An exciton screened by a two-dimensional electron gas

Static Thomas–Fermi screening with length r₀ = 5 gives v = 1/r − ∫₀^∞ e^(−t) dt/√(r² + 25t²). In excitonic units the relative motion in the continuum plane has H = −½∇² + V, with V = −v. Enclose E, the lowest level with angular momentum m = 0.

Bounds are rounded outwards (lower ones down, upper ones up), and coefficients so as to raise the parabola. Gaps and percentages come from the printed numbers.

Near 0, v ≈ 1/r − 0.2 ln(5.615/r), and far out v ≈ 25/r³ − 5625/r⁵. Since V ≥ −1/r, the Coulomb level with no nodes, n = 1/2, gives E ≥ −1²/(2·0.5²) = −2. V is concave in r², so it lies below the parabola −0.736 + 0.1796r² that touches at r = 1.3. Its frequency is ω = √0.3592, so E ≤ −0.736 + ω ≤ −0.136.

The positive function ψ = (r + 0.97)^(−0.2813) exp(−1.71r) has
  Hψ/ψ = V − 1.46205 + 1/r − 0.626023/(r + 0.97) − 0.180214845/(r + 0.97)².
Interval arithmetic shows that this exceeds −1.48 everywhere, so by Barta's theorem E does too.
Some values, each from the unrounded v:
r | r·v | V | parabola | Hψ/ψ
0.02 | 0.977 | −48.9 | −0.736 | −1.15
0.05 | 0.953 | −19.1 | −0.736 | −1.30
0.1 | 0.919 | −9.19 | −0.734 | −1.40
0.3 | 0.821 | −2.74 | −0.720 | −1.47
0.4 | 0.783 | −1.96 | −0.707 | −1.47
0.5 | 0.749 | −1.50 | −0.691 | −1.47
0.8 | 0.666 | −0.832 | −0.621 | −1.46
1 | 0.621 | −0.621 | −0.556 | −1.45
3 | 0.363 | −0.121 | 0.880 | −1.42

Temple's E ≥ ⟨H⟩ − variance/(ρ − ⟨H⟩) needs a floor ρ under all but one level of m = 0. Counting nodes in a staircase below V gives ρ = −0.04. The trial φ = exp(−2r) has Hφ = (−2)exp(−2r) + (V + 1/r)φ, so ⟨H⟩ ≈ 2.000 − 3.444 = −1.444, the first term being kinetic, with variance 0.0226. Subtracting 0.0226/1.40 gives E ≥ −1.461.

Lehmann's and Ritz's bounds from (1 + (α − 2)r)exp(−αr), with a geometric sequence of α chosen afresh in each row. The moments (uncertified) are Ritz's, and the variance is that of the mixture with the highest Temple bound. Gaps are relative to the binding at the best upper bound.
functions | first α | ratio | ⟨r⟩ | ⟨v⟩ | variance | lower | upper | gap/binding | seconds, given the α
1 | 2 | – | 0.500 | 3.44 | 0.023 | −1.461 | −1.444 | 0.012 | 0.03
2 | 2 | 1.5 | 0.529 | 3.26 | 0.0012 | −1.45011 | −1.44927 | 5.8e-4 | 0.1
3 | 2 | 1.5 | 0.530 | 3.27 | 0.0012 | −1.44989 | −1.44930 | 4.1e-4 | 0.02
5 | 2 | 1.5 | 0.531 | 3.26 | 2.5e-4 | −1.44949 | −1.44937 | 8.3e-5 | 0.03
8 | 1 | 1.5 | 0.532 | 3.26 | 3.6e-5 | −1.449415 | −1.449400 | 1.0e-5 | 0.04
12 | 0.9 | 1.5 | 0.532 | 3.26 | 6.9e-6 | −1.4494027 | −1.4494016 | 7.6e-7 | 0.06

So −1.4494027 ≤ E ≤ −1.4494016. Half of the variance comes from r < 0.15 with one function, and from r < 4.5 with 12. Relative to the binding energy, the earlier lower bounds fall short of the best upper one by 38% (Coulomb) and 2.1% (Barta).

Some low levels:
m, level | lower | upper
0, 1 | −1.4495 | −1.4494
1, 1 | −0.0164 | −0.0163
0, 2 | −0.0299 | −0.0298
So 2p lies at least 0.0134 above 2s, with which 1/r makes it degenerate. The first two s levels' upper bounds give binding energies in the ratio 49, against 9 for 1/r. Three more cases were skipped as too weakly bound, if bound at all.